Ground state of 21 particles with the Coulomb repulsion 1/r on a prolate spheroid

21 identical classical particles lie on the spheroid ρ² + (z/3)² = 1 (ρ is the distance from the z axis). Each of the 210 pairs adds v = 1/r, with r the straight-line distance. Enclose the lowest energy E₀ over all configurations.

Bounds are rounded outwards (lower ones down, upper ones up). Gaps come from the printed bounds.

The tangent in r² at r = 4.35 gives v ≥ 0.34482 − 0.0060744r² (rounded outwards). All points lie in a ball of squared radius 9, so Σ_pairs r² ≤ 3969, and E₀ ≥ 48.3. A regular 21-gon at ρ = 1 has the distances 0.298, 0.59, 0.868, 1.127, 1.36, 1.564, 1.732, 1.862, 1.95, 1.994. Unrounded, they give v = 3.35, 1.70, 1.15, 0.888, 0.735, 0.640, 0.577, 0.537, 0.513, 0.501, so E₀ ≤ 223.

The best of 600 numerical descents (point group C2), with its particles grouped by place on the meridian, and with distances and energies from the unrounded positions:
particles | ρ | z | azimuths φ (°) | nearest r | Σv within
1 | 0.048 | 2.997 | 149 | 0.756 | 0
3 | 0.54 to 0.65 | 2.29 to 2.52 | 0 107 232 | 0.76 to 0.94 | 2.905
3 | 0.84 to 0.89 | 1.34 to 1.64 | 33 176 304 | 1.12 to 1.25 | 2.048
2 | 0.968 | 0.756 | 105 247 | 1.24 to 1.25 | 0.547
3 | 0.998 | −0.23 to 0.23 | 39 183 326 | 1.26 to 1.3 | 1.838
2 | 0.968 | −0.756 | 118 260 | 1.24 to 1.25 | 0.547
3 | 0.84 to 0.89 | −1.64 to −1.34 | 61 190 332 | 1.12 to 1.25 | 2.048
3 | 0.54 to 0.65 | −2.52 to −2.29 | 5 134 258 | 0.76 to 0.94 | 2.905
1 | 0.048 | −2.997 | 216 | 0.756 | 0
Pairs between rows add 89.380. The total, verified and rounded up, gives E₀ ≤ 102.22.

Let K(x, x′) = Σ_m K_m(s, s′) cos m(φ − φ′), s being the place on the meridian. If each K_m is a positive semidefinite form in a few functions of s, then Σ_ij K, with i = j included, is a sum of squares. Subtracting it and sharing the one-body terms among the pairs gives E₀ ≥ 210 min [v − 2K(x, x′) + W(x) + W(x′)] with W = −K(x, x)/20. With functions adapted to the trial configuration above, a semidefinite program picks K at sampled positions, and the minimum is then bounded rigorously on small cells that cover all positions. Its dual, the relaxed optimum, is a pair distribution that no configuration need have. The table gives its (uncertified) particle count and mean z in zones cut midway between the rows above. Gaps are relative to 21a|v′(a)| = 18.1, with a = 1.16 the median nearest distance.
functions for m = 0, 1, … | relaxed optimum | lower bound | gap | seconds
6 3 | 3.33 at 2.99, 0.29 at 2.27, 2.71 at 1.81, 4.14 at 0.66, 0.09 at −0.05, 4.1 at −0.66, 2.92 at −1.86, 0.07 at −2.25, 3.35 at −2.99 | 92.89 | 52% | 5.1
8 5 3 | 2.26 at 2.98, 1.4 at 2.33, 3.67 at 1.6, 1.27 at 0.64, 3.98 at −0.03, 1.04 at −0.63, 3.77 at −1.61, 1.33 at −2.33, 2.28 at −2.98 | 98.96 | 18% | 6.3
11 8 6 4 1 | 1.58 at 2.97, 2.87 at 2.23, 2.08 at 1.59, 2.47 at 0.83, 2.92 at 0.01, 2.43 at −0.81, 2.17 at −1.56, 2.88 at −2.23, 1.6 at −2.97 | 101.61 | 3.4% | 7.4
13 12 11 9 6 3 1 | 1.18 at 3, 3.05 at 2.34, 2.81 at 1.46, 1.68 at 0.85, 3.55 at ≈0, 1.68 at −0.85, 2.88 at −1.47, 2.99 at −2.35, 1.18 at −3 | 101.97 | 1.4% | 20
13 12 12 12 11 8 6 3 | 1.18 at 3, 3.13 at 2.33, 2.75 at 1.44, 1.69 at 0.84, 3.46 at 0.01, 1.68 at −0.83, 2.85 at −1.45, 3.08 at −2.34, 1.18 at −3 | 101.98 | 1.3% | 15

Of the best kernel's gap of 0.24 (with shares from unrounded values), 28% is the trial's Σ_ij K, led by m = 0 (14%), m = 2 (6%) and m = 1 (5%). Passing from sampled positions to whole cells loses 25%, and the rest is pairs above the minimum.

The number n of particles with |z| < 3 cos(9π/32) ≈ 1.903 is 13 in the trial and 12.08 in the best kernel's relaxed optimum. Adding up the table's zones by their means would give 12.43, but the cut runs through a zone. Once n is fixed, pairs with two, one or no particles there can have separate minima. For n = 13 a new kernel gives 78 × 0.48576 + 104 × 0.4857 + 28 × 0.48552 ≥ 101.99. One more kernel is made for n = 0 to 12 together and one for n = 14 to 21 together (30 s in all), and each n takes the best bound from any kernel, the earlier ones included:
n | E, at least
0 to 5 | 101.98
6 to 13 | 101.99
14 | 102.00
15 | 102.04
16 | 102.07
17 | 102.10
18 | 102.12
19 | 102.14
20 | 102.15
21 | 102.16
No value of n is ruled out. In all, 101.98 ≤ E₀ ≤ 102.22, a gap of 1.3% against the tangent's 298%.